Free energy of the spin-½ Ising model in a tilted field on the CdSO₄ net with two types of bond at T = 2

The infinite CdSO₄ net has sites A and B in each cell (x,y,z). With a bare letter meaning cell 0, the bonds of type 1 are the translates of A–A(0,1,0), A–B and B–B(1,0,0); those of type 2 are the translates of A–B(0,0,−1). Each site has Pauli matrices X, Y, Z, and H is the sum of ZᵢZⱼ over bonds of type 1, −(1/2) ZᵢZⱼ over bonds of type 2 and −Xᵢ − 2 Zᵢ over sites. Bound f = −T ln tr e^(−H/T) per site.

Bounds are rounded outwards (lower ones down, upper ones up). Gaps and their scale Δ come from the printed numbers, and Δ is rounded up.

Cover the lattice with copies of a tile of N sites. The product of their Gibbs states gives Nf ≤ −T ln tr e^(−H_tile/T) + ⟨cut bonds⟩ (Gibbs–Bogoliubov).

The tile 1 = A, 2 = B has these levels.
on ↑↑, ↑↓, ↓↑, ↓↓, [−3, −1, −1, 0; −1, −1, 0, −1; −1, 0, −1, −1; 0, −1, −1, 5] gives −3.783, −1, −0.546, 5.328
With them unrounded, the trace is e^(1.891382) + e^(1/2) + e^(0.27287) + e^(−2.6642) ≈ 9.6606, and the cut bonds add 0.4327, so f ≤ −2.0517.

The tile 1 = A(0,−1,0), 2 = B(−1,0,0), 3 = A, 4 = B, repeated by (2,0,0), (1,1,0) and (0,0,1), has these levels.
−7.254, −5.609, −4.675, −4.020, −3.995, −2.187, −2.071, −0.831, −0.564, 0.775, 0.780, 3.554, 3.777, 5.372, 5.374, 11.576
With them unrounded, the trace is e^(3.63) + e^(2.80) + e^(2.34) + e^(2.01) + e^(2.00) + … ≈ 89.77, and the cut bonds add 0.512, so f ≤ −2.1206.

These are the bounds from the tiles found to keep the most squared coupling, with times that leave out that search.
N | bonds kept | f ≤ | time
2 | 1 of 4 | −2.0517 | <0.01 s
4 | 3 of 8 | −2.1206 | <0.01 s
6 | 5 of 12 | −2.1181 | 0.01 s
8 | 8 of 16 | −2.1781 | 0.06 s

Now order the sites by z, then y, then x, then letter. Give each a shield, a few earlier sites, and let h be its bonds to earlier sites plus its field. By strong subadditivity, f is at least the mean over sites of ⟨h⟩ − T[S(site and shield) − S(shield)]. Each term alone is at least −T ln λmax(R), where R is e^(−h/T) traced over the site.
A has the earlier neighbours A(0,−1,0), B(0,0,−1), and R has eigenvalues 2.321, 2.869, 4.103, 6.334. Its shield then grows by B(−1,0,0), B(0,1,−1).
B has the earlier neighbours A, B(−1,0,0), and R has eigenvalues 2.255, 3.386 (×2), 7.985. Its shield then grows by A(1,−1,0), B(1,0,−1).
So −ln(6.334 × 7.985) gives f ≥ −3.93. The Markov entropy decomposition instead minimizes that mean over density matrices that agree wherever their images under H's symmetries overlap, with shields grown to k sites. Its gap to the best tiling's f ≤ −2.1781 is given relative to Δ = 0.940, the most that the best lower bound lets f lie below −T ln 2.
k | unknown averages | f ≥ | gap/Δ | time
2 | 52 | −2.4162 | 25% | 0.07 s
3 | 236 | −2.3530 | 19% | 0.3 s
4 | 981 | −2.3260 | 16% | 6 s

These are some uncertified averages in the density matrices that attain those bounds, with a dash where none of them holds the sites.
average | k = 2 | k = 3 | k = 4
⟨ZZ⟩ on A, A(0,1,0) | −0.400 | −0.333 | −0.316
⟨ZZ⟩ on A, B | −0.401 | −0.329 | −0.300
⟨ZZ⟩ on A, B(0,0,−1) | 0.471 | 0.503 | 0.424
⟨X⟩ on A | 0.332 | 0.347 | 0.352
⟨Z⟩ on A | 0.242 | 0.266 | 0.275
⟨ZZ⟩ on A, B(−1,0,0) | 0.887 | 0.462 | 0.381
⟨ZZ⟩ on A(0,−1,0), B(0,0,−1) | −0.499 | −0.440 | −0.311
⟨ZZ⟩ on A(0,−1,0), B(−1,0,0) | – | −0.341 | −0.312
⟨ZZ⟩ on B(0,0,−1), B(−1,0,0) | – | 0.821 | 0.396

For comparison, the high-temperature series −T ln 2 − (53/16)T⁻¹ + 5T⁻² − (1247/384)T⁻³ is no bound. It is set beside the bounds on f here.
T | k = 3 ≥ | tiles ≤ | series
8 | −5.911 | −5.853 | −5.887
4 | −3.395 | −3.292 | −3.339
2 | −2.353 | −2.178 | −2.198
1 | −2.026 | −1.768 | −2.253
1/2 | −1.970 | −1.660 | −12.951